Free energy of the Ising model with four-spin terms on the medial bow-tie lattice

The infinite medial bow-tie lattice has sites A to E in each cell (x,y). The bonds are A–B, A–C, A–D(0,−1), A–E(0,−1), B–C, B–C(−1,0), B–D, C–E, D–E, D–E(−1,0) and their translates, where a bare letter means cell 0. Each site has a spin + or −, and δᵢⱼ is 1 for equal spins and 0 otherwise. Likewise tᵢⱼₖₗ = 1 marks four spins whose product is +. The Boltzmann weight has a factor (1/2)^δᵢⱼ for each bond and (3/4)^(tᵢⱼₖₗ) for each set of four sites that form a ring of bonds. Z sums these weights on a box of N sites with free boundaries. Bound p = lim (ln Z)/N, which is −βf per site.

Bounds are rounded outwards (lower ones down, upper ones up), and the gaps between them come from the printed numbers.

Give the states +, − independent probabilities (1/2, 1/2) on A; (2/5, 3/5) on B and E; (3/5, 2/5) on C and D. By Gibbs–Bogoliubov, p is at least any state's entropy plus its mean log weight, here 0.6770 + (122/125) ln(1/2) + 0.2003 ln(3/4), so p ≥ −0.0572.

Order the sites by y, then x, then letter, and write the weight as a product of one factor W per site, which depends on that site and on a few earlier ones, its shield. Summing over the last site turns its W into a number R(shield), and so on backwards, so each site multiplies Z by between min R and max R. Moving a positive factor from some sites in one W to their translates in another leaves p unchanged, and can make R more even. Each site is numbered 0, and its shield 1, 2, … is the first k of its list, but always includes those before the semicolon, with which it interacts.
A: E(0,−1), D(0,−1); C(−1,0), E(−1,0), D(1,−1), E(1,−1), D(2,−1), E(2,−1), D(−1,0), D(3,−1)
B: A, C(−1,0); E(−1,0), D(1,−1), E(1,−1), D(−1,0), D(2,−1), E(2,−1), D(3,−1), E(3,−1)
C: B, A; D(1,−1), E(1,−1), E(−1,0), D(2,−1), E(2,−1), D(−1,0), D(3,−1), E(3,−1)
D: B, E(−1,0), C(−1,0); C, D(−1,0), D(1,−1), E(1,−1), D(2,−1), E(2,−1), D(−2,0)
E: D, C, B; D(1,−1), E(1,−1), D(−1,0), E(−1,0), D(2,−1), E(2,−1), D(−2,0)
Shield states are listed up to reversing all spins.

With nothing moved, only the sites that interact with site 0 matter.
A: W = (1/2)^(δ₀₁ + δ₀₂), so R(++) = 1/4 + 1 = 5/4, R(+−) = 2×1/2 = 1.
B: W = (1/2)^(δ₀₁ + δ₀₂), so R(++) = 1/4 + 1 = 5/4, R(+−) = 2×1/2 = 1.
C: W = (1/2)^(δ₀₁ + δ₀₂), so R(++) = 1/4 + 1 = 5/4, R(+−) = 2×1/2 = 1.
D: W = (1/2)^(δ₀₁ + δ₀₂) · (3/4)^(t₀₁₂₃), so R(+++) = 3/16 + 1 = 19/16, R(++−) = 1/4 + 3/4 = 1, R(+−+) = R(+−−) = 1/2 + 3/8 = 7/8.
E: W = (1/2)^(δ₀₁ + δ₀₂) · (3/4)^(t₀₁₂₃), so R(+++) = 3/16 + 1 = 19/16, R(++−) = 1/4 + 3/4 = 1, R(+−+) = R(+−−) = 1/2 + 3/8 = 7/8.
Hence 1 × 1 × 1 × 7/8 × 7/8 ≤ e^(5p) ≤ 5/4 × 5/4 × 5/4 × 19/16 × 19/16, and −0.054 ≤ p ≤ 0.203.

At k = 2, move factors from 1,2 of A to 0,1 of E; 1,2 of C to 0,1 of B; 1,3 of D to 0,2 of B; 2,3 of D to 0,2 of E and 1,3 of E to 0,1 of D.
A: W = (1/2)^(δ₀₁ + δ₀₂) · (4/5)^δ₁₂, and R = 1/5 + 4/5 = 1 always.
B: W = (1/2)^(δ₀₁ + δ₀₂) · (5/4)^δ₀₁ · (10/9)^δ₀₂, so R(++) = 25/72 + 1 = 97/72, R(+−) = 5/8 + 5/9 = 85/72.
C: W = (1/2)^(δ₀₁ + δ₀₂) · (4/5)^δ₁₂, and R = 1/5 + 4/5 = 1 always.
D: W = (1/2)^(δ₀₁ + δ₀₂) · (3/4)^(t₀₁₂₃) · (9/10)^δ₁₃ · (11/12)^δ₂₃ · (7/6)^δ₀₁, so R(+++) = 0.180 + 0.825 = 1.005, R(++−) = 0.292 + 0.750 = 1.042, R(+−+) = 0.5250 + 0.3375 = 0.8625, R(+−−) = 0.40104 + 0.45833 ≈ 0.8594.
E: W = (1/2)^(δ₀₁ + δ₀₂) · (3/4)^(t₀₁₂₃) · (5/4)^δ₀₁ · (12/11)^δ₀₂ · (6/7)^δ₁₃, so R(+++) = 135/616 + 6/7 = 663/616, R(++−) = 15/44 + 3/4 = 12/11, R(+−+) = 15/28 + 27/77 = 39/44, R(+−−) = 15/32 + 6/11 = 357/352.
Hence, rounding outwards, 1 × 85/72 × 1 × 0.8593 × 39/44 ≤ e^(5p) ≤ 1 × 97/72 × 1 × 1.042 × 12/11, and −0.022 ≤ p ≤ 0.086.

At k = 3, move factors from 1,2 of A to 0,1 of E; 1,2 of B to 0,3 of A; 1,2 of C to 0,1 of B; 1,2 of D to 0,3 of B; 1,3 of D to 0,2 of B; 2,3 of D to 0,2 of E; 2,3 of E to 0,1 of C and 1,3 of E to 0,1 of D.
A: W = (1/2)^(δ₀₁ + δ₀₂) · (7/9)^δ₁₂ · (11/10)^δ₀₃, so R(+++) = 77/360 + 7/9 = 119/120, R(++−) = R(+−+) = R(+−−) = 7/36 + 77/90 = 21/20.
B: W = (1/2)^(δ₀₁ + δ₀₂) · (10/11)^δ₁₂ · (11/9)^(δ₀₁ + δ₀₃) · (12/11)^δ₀₂, so R(+++) = 0.370 + 0.909 = 1.279, R(++−) = 0.303 + 1.111 = 1.414, R(+−+) = 0.747 + 0.545 = 1.292, R(+−−) = 0.611 + 0.667 = 1.278.
C: W = (1/2)^(δ₀₁ + δ₀₂) · (9/11)^δ₁₂ · (17/16)^δ₀₁, so R(+++) = R(++−) = 153/704 + 9/11 = 729/704, R(+−+) = R(+−−) = 17/32 + 1/2 = 33/32.
D: W = (1/2)^(δ₀₁ + δ₀₂) · (3/4)^(t₀₁₂₃) · (9/11)^δ₁₂ · (11/12)^δ₁₃ · (12/13)^(−δ₀₁ + δ₂₃), so R(+++) = 9/64 + 9/13 = 693/832, R(++−) = 39/176 + 27/44 = 147/176, R(+−+) = 143/288 + 11/32 = 121/144, R(+−−) = 3/8 + 6/13 = 87/104.
E: W = (1/2)^(δ₀₁ + δ₀₂) · (3/4)^(t₀₁₂₃) · (9/7)^δ₀₁ · (13/12)^(δ₀₂ − δ₁₃) · (16/17)^δ₂₃, so R(+++) = 0.227 + 0.869 = 1.096, R(++−) = 0.348 + 0.750 = 1.098, R(+−+) = 0.5934 + 0.3750 = 0.9684, R(+−−) = 0.4538 + 0.5098 = 0.9636.
Hence, rounding outwards, 119/120 × 1.277 × 33/32 × 693/832 × 0.9635 ≤ e^(5p) ≤ 21/20 × 1.415 × 729/704 × 121/144 × 1.099, and 0.009 ≤ p ≤ 0.071.

Next, arbitrary moved factors are optimized for each side separately, the lower one by a local search. The upper bound is then the Markov entropy decomposition, which replaces the entropy per site by that of a site given its shield. Gaps are relative to Δ = p + 0.0575, the gain over uniformly random states, which is 0.0994 at the midpoint of the best bounds.
k | shield states | p ≥ | p ≤ | gap/Δ | time
2 | 14 | 0.004 | 0.080 | 76% | 0.1 s
3 | 20 | 0.025 | 0.060 | 35% | 0.2 s
4 | 40 | 0.035 | 0.049 | 14% | 0.2 s
5 | 80 | 0.0393 | 0.0442 | 4.9% | 0.2 s
6 | 160 | 0.0401 | 0.0436 | 3.5% | 0.3 s
7 | 320 | 0.0405 | 0.0433 | 2.8% | 0.5 s
8 | 640 | 0.0406 | 0.0432 | 2.6% | 3 s
9 | 1,280 | 0.0407 | 0.0431 | 2.4% | 16 s
10 | 2,560 | 0.0407 | 0.0431 | 2.4% | 14 s

At k = 7, the upper bound is 0.203 with nothing moved, no better with one-site factors, 0.0435 with pairs, no better with triples and 0.0433 with four-site factors, as with all factors.

The local distribution that attains the k = 10 upper bound has, uncertified, ⟨δᵢⱼ⟩ = 0.369 and ⟨tᵢⱼₖₗ⟩ = 0.511, against 0.488 and 0.501 in the product state. With the weight (3/4)^(tᵢⱼₖₗ) changed to w^(tᵢⱼₖₗ), w = 5/8 gives p ≤ 0.0076 and w = 9/10 gives p ≤ 0.0823. As p is convex in ln w, with slope (2/5)⟨tᵢⱼₖₗ⟩, chords to p ≥ 0.0407 prove 0.45 ≤ ⟨tᵢⱼₖₗ⟩ ≤ 0.58, averaged over rings.